Two-sided bounds on the detachment energies of HSiO⁻

HSiO⁻ lies in the yz plane, with z pointing from Si to O and H on the +y side. It has Si–H = 1.65 Å, Si–O = 1.58 Å and ∠HSiO = 108°. Ĥ is the Coulomb Hamiltonian of 12 electrons (12 more are frozen) in 9 orbitals: 6a′² 7a′² 8a′² 9a′² 2a″² 10a′² of Hartree–Fock (RHF) in aug-cc-pVDZ, and the 3 virtual combinations closest to the STO-3G space. Its rounded integrals define a finite-basis problem, not the continuum one. Energies are in eV, with totals counted from E(RHF) = −364.372 Eh. The Fock levels are 6a′ −27.33 (83% on O), 7a′ −10.83 (47% on Si), 8a′ −7.62 (57% on O), 9a′ −6.28 (74% on O), 2a″ −5.84 (81% on O), 10a′ −2.39 (58% on Si), 3a″ 11.25 (81% on Si), 11a′ 17.29 (65% on Si) and 12a′ 20.44 (72% on Si). Percentages are uncertified weights of orbitals on atoms and, below, of vectors in excitations i → a of the RHF determinant (only the largest are listed).

ψ is the lowest of 1316 ¹A′ states (in Cs). Bound the vertical detachment energies I₁ ≤ I₂ ≤ …, counted within each symmetry, to ²A′ and ²A″ states of HSiO in the same orbitals, with trial spaces of up to n + 1 holes and n particles (1h, 2h1p, …) and sharp floors under higher levels. Bounds are rounded outwards. Widths are taken from the printed bounds; other table entries, intermediate steps and diagnostics use unrounded values.

As exceptions, the intervals for I + ε and comparisons between bounds come from the printed numbers. In the tables, the Ritz value θ₁ is an upper bound, and so is rounded up.

A converged Temple bound fixes ψ's energy at −1.6882. Counted from there, Ritz values θ_j are upper bounds on I_j. Let W be the Gram matrix of their residuals, with W₁₁ = σ₁². Let β_m be level m + 1, rounded down after an untimed diagonalization and proved by a Cholesky factorization, so that I_(m+1) ≥ β_m. If θ_m < β_m, the eigenvalues of the m×m matrix θ_j δ_jk − W_jk/√((β_m − θ_j)(β_m − θ_k)) are lower bounds on I₁ to I_m (Lehmann; Temple for m = 1).

²A′ has 3080 states, beginning with 91% 10a′ hole, 83% 9a′ hole, 80% 8a′ hole and 67% 2a″ 10a′ → 3a″, and β₁ = 4.79, β₂ = 6.16 and β₃ = 8.19. The bare 10a′ hole has θ = 2.389 + 1.688, and 26% of its variance is from 2h1p terms; its largest part is 7.6% 2a″² 10a′ → 3a″². At 3h2p, θ₁ = 1.881, θ₂ = 4.963, W₁₁ = 8.011, W₂₂ = 10.18 and |W₁₂| = 1.687. Temple gives I₁ ≥ 1.881 − 8.011/(4.79 − 1.881) ≈ −0.88. For m = 2 the diagonal is 1.881 − 8.011/4.279 = 0.01 and 4.963 − 10.18/1.197 = −3.54, and the coupling 1.687/√(4.279×1.197) = 0.745, so I₁ ≥ −3.69 and I₂ ≥ 0.15.
space | size | ms | θ₁ | σ₁ | I₁ ≥ (m = 1) | I₁ ≥ (m = 2) | I₁ ≥ (m = 3) | I₂ without β₁ | I₃ without β₂
1h | 5 | 36 | 4.08 | 8.84 | −106 | – | – | ≤ 7.97 | ≤ 9.32
2h1p | 67 | 35 | 3.22 | 7.44 | −31.88 | −126 | −40.10 | [−11.30, 5.87] | [−5.01, 7.29]
3h2p | 422 | 53 | 1.89 | 2.83 | −0.88 | −3.69 | 0.49 | [1.33, 4.97] | [1.99, 6.33]
4h3p | 1322 | 450 | 1.80 | 1.52 | 1.02 | 1.24 | 1.42 | [4.22, 4.83] | [5.22, 6.20]
5h4p | 2411 | 3100 | 1.766 | 0.503 | 1.681 | 1.707 | 1.725 | [4.739, 4.797] | [6.075, 6.167]
6h5p | 2965 | 5800 | 1.7629 | 0.112 | 1.7587 | 1.7600 | 1.7609 | [4.7901, 4.7945] | [6.1616, 6.1651]
At 6h5p, m = 3 is 2.1 times as tight as Temple.

²A″ has 2968 states, beginning with 89% 2a″ hole, 68% 10a′² → 3a″, 69% 9a′ 10a′ → 3a″ and 68% 9a′ 10a′ → 3a″, and β₁ = 6.41, β₂ = 8.63 and β₃ = 9.28. The bare 2a″ hole has θ = 5.836 + 1.688, and 49% of its variance is from 2h1p terms; its largest part is 13% 2a″² → 3a″. At 4h3p, Temple gives I₁ ≥ 4.873 − 1.070²/(6.41 − 4.873) ≈ 4.12.
space | size | ms | θ₁ | σ₁ | I₁ ≥ (m = 1) | I₁ ≥ (m = 2) | I₁ ≥ (m = 3)
1h | 1 | 15 | 7.53 | 9.65 | – | – | –
2h1p | 47 | 37 | 5.72 | 5.38 | −35.74 | −244 | –
3h2p | 382 | 37 | 4.99 | 2.81 | −0.56 | −9.17 | −153
4h3p | 1282 | 310 | 4.88 | 1.07 | 4.12 | 4.55 | 2.50
5h4p | 2335 | 2700 | 4.858 | 0.311 | 4.795 | 4.831 | 4.835
6h5p | 2873 | 5400 | 4.8565 | 0.0685 | 4.8533 | 4.8551 | 4.8553
At 5h4p, m = 3 is 2.7 times as tight as Temple. At 4h3p, m = 3 is 3.1 times looser than Temple.

The best bounds, including those from β, compare with Koopmans' theorem (ε is the Fock level, as rounded) as follows, for the distinct tabulated levels enclosed to within 2 eV:
state | largest part | I | width/I | Koopmans' −ε | I + ε
1 ²A′ | 91% 10a′ hole | [1.7609, 1.7629] | 0.11% | 2.39 | [−0.6291, −0.6271]
2 ²A′ | 83% 9a′ hole | [4.7901, 4.7945] | 0.092% | 6.28 | [−1.4899, −1.4855]
1 ²A″ | 89% 2a″ hole | [4.8553, 4.8565] | 0.025% | 5.84 | [−0.9847, −0.9835]
3 ²A′ | 80% 8a′ hole | [6.1616, 6.1651] | 0.057% | 7.62 | [−1.4584, −1.4549]

So 2 ²A′ lies at least 0.0608 eV below 1 ²A″, against Koopmans' order.